BN¹¹⁺ at a bond length of 1, 4fδ state: a lower bound for an excited state, by cutting at its nodes

An electron moves around two fixed nuclei on the z axis: A, of charge 7, at z = −0.5, and B, of charge 5, at z = 0.5. Its distances are a from A and b from B. In atomic units, without the constant Coulomb energy between A and B,
  H = −∇²/2 + V, with V = −7/a − 5/b.
Use the prolate spheroidal coordinates λ = a + b and μ = a − b, and let p = λ² − μ², so that λ ≥ 1, −1 ≤ μ ≤ 1 and V = 4μ/p − 24λ/p. The eigenfunctions with angular momentum 2 about the axis can be taken to be (x + iy)² times a function of λ times a function of μ. E is the energy of the one with no nodes in λ and one node in μ, named here by its united-atom limit. Numerically, E ≈ −4.42918 (computed). The task is to prove E ≥ −4.432 without a basis set.

With the factor (x + iy)² taken out, 0.5p(H + 4.432) acts as the sum of
  L = −(λ² − 1)∂²/∂λ² − 6λ∂/∂λ + 2.216λ² − 12λ and
  M = −(1 − μ²)∂²/∂μ² + 6μ∂/∂μ + 2μ − 2.216μ².
Let F be L's eigenvalue with no nodes, and G be M's with one node. If −4.432 is replaced by a higher energy, F + G falls, because p > 0, and it vanishes at E. So the claim is that F + G ≥ 0. Numerically F ≈ −5.2505 and G ≈ 5.2608, so the two lower bounds can afford to lose 0.0103 between them.

To bound an eigenvalue with n nodes, cut the range at any n points. Vanishing there is n conditions, so by the min–max principle the eigenvalue is at least the lowest of the pieces' own lowest eigenvalues, for functions that vanish at the cuts. Nothing is lost if the cuts are at the true nodes. By Barta's inequality, a piece's lowest eigenvalue is at least the infimum of w = Lφ/φ, or Mφ/φ, for any smooth φ that is positive inside it. Take φ to be exp(−S) times a factor that vanishes at the cuts, with separate coefficients in S on each piece. Each round works on one variable, and first tries moving its cuts, if any are free to move. If there are none, or that wins back too little of the loss, it adds a term instead. The terms to try are drawn at random from a short list, with some constants sized from the computed mean of λ. They are judged by the total over the pieces, since moving the cuts can share out a gain. Optimized values are only computed. The losses come from the printed numbers, as does the final percentage, which is rounded up.

λ needs no cut.
On λ ≥ 1, with φ = exp(−αλ),
  w = −α²(λ² − 1) + (6α − 12)λ + 2.216λ².
The best choice is α ≈ 1.17, for which inf w ≈ −5.95.

First cut μ at the node of the united atom's spherical harmonic, μ = 0.
On −1 ≤ μ ≤ 0, with φ = −μ exp(−αμ),
  w = 2α(1 − μ²)/μ + 6 − α²(1 − μ²) + (2 − 6α)μ − 2.216μ².
The best choice is α ≈ 0.000, for which inf w ≈ 1.8.
On 0 ≤ μ ≤ 1, with φ = μ exp(−αμ),
  w = 2α(1 − μ²)/μ + 6 − α²(1 − μ²) + (2 − 6α)μ − 2.216μ².
The best choice is α ≈ 0.000, for which inf w ≈ 5.8.

Round 1. The bounds lose 0.70 on F and 3.5 on G, so work on G. The lowest piece is −1 ≤ μ ≤ 0. A piece's level rises as it shrinks, so adjust the cut numerically, towards equal bounds. Rounded, the new cut is at μ = −0.08, and inf w on the pieces is 3.76 and 3.89.

Round 2. The bounds lose 0.70 on F and 1.5 on G, so work on G. An attempt to move the cut gains little. The piece whose bound is furthest below its own computed level is −0.08 ≤ μ ≤ 1, where the best S is about 0.242μ, for which w is 6.0, 5.9, 5.5, 5.0 and 4.3 at μ = 0, 0.2, 0.5, 0.7 and 0.9. Try another term in S:
  term | inf w on each piece
  ln(2 − μ) | 5.090, 5.326
  μ² | 5.097, 5.379
  ln(2 + μ) | 5.035, 5.333
  μ⁶ | 4.717, 4.904
Keep μ², which has the highest total, so that S = αμ + βμ².

Round 3. The bounds lose 0.70 on F and 0.16 on G, so work on F. The best S is about 1.16λ, for which w is −3.15, −5.25, −5.39, 15.85 and 148.13 at λ = 1.1, 2, 3.7, 7.9 and 16.2. Try another term in S:
  term | inf w
  ln(3 + λ) | −5.557
  1/(3 + λ) | −5.299
  ln(λ) | −5.364
  ln(1 + λ) | −5.358
Keep 1/(3 + λ), so that S = αλ + β/(3 + λ).

Round 4. The bounds lose 0.049 on F and 0.16 on G, so work on G. The lowest piece is −1 ≤ μ ≤ −0.08. A piece's level rises as it shrinks, so adjust the cut numerically, towards equal bounds. Rounded, the new cut is at μ = −0.0912, and inf w on the pieces is 5.2572 and 5.2577.

Round 5. The bounds lose 0.049 on F and 0.0036 on G, so work on F. The best S is about 1.44117λ + 9.14/(3 + λ), for which w is −4.709, −5.261, −5.253, −5.261 and 1.034 at λ = 1.1, 2, 3.7, 7.9 and 16.2. Try another term in S:
  term | inf w
  ln(1 + λ) | −5.2956
  1/(1 + λ) | −5.2566
  ln(λ) | −5.2535
Keep ln(λ), so that S = αλ + β/(3 + λ) + γ ln(λ).

The bounds are now about −5.2535 and 5.2572, whose sum is safely positive. So it is enough to prove F ≥ −5.255 and G ≥ 5.255. On each piece, try subsets of the terms, and keep the fewest that leave room for rounding. Round their coefficients one at a time, optimizing the rest again. With these rounded coefficients, each piece's inequality is one for a polynomial on an interval, and is proved by Bernstein subdivision:
  λ ≥ 1: φ = exp(−S) with S = 1.4523λ + 4.9/(3 + λ) − 0.39 ln(λ) gives w ≥ −5.255
  −1 ≤ μ ≤ −0.0912: φ = (−0.0912 − μ) exp(−S) with S = 0.254μ − 0.116μ² gives w ≥ 5.255
  −0.0912 ≤ μ ≤ 1: φ = (0.0912 + μ) exp(−S) with S = 0.256μ − 0.126μ² gives w ≥ 5.255
Hence F + G ≥ 0, and E ≥ −4.432, which is within 0.064% of the computed E.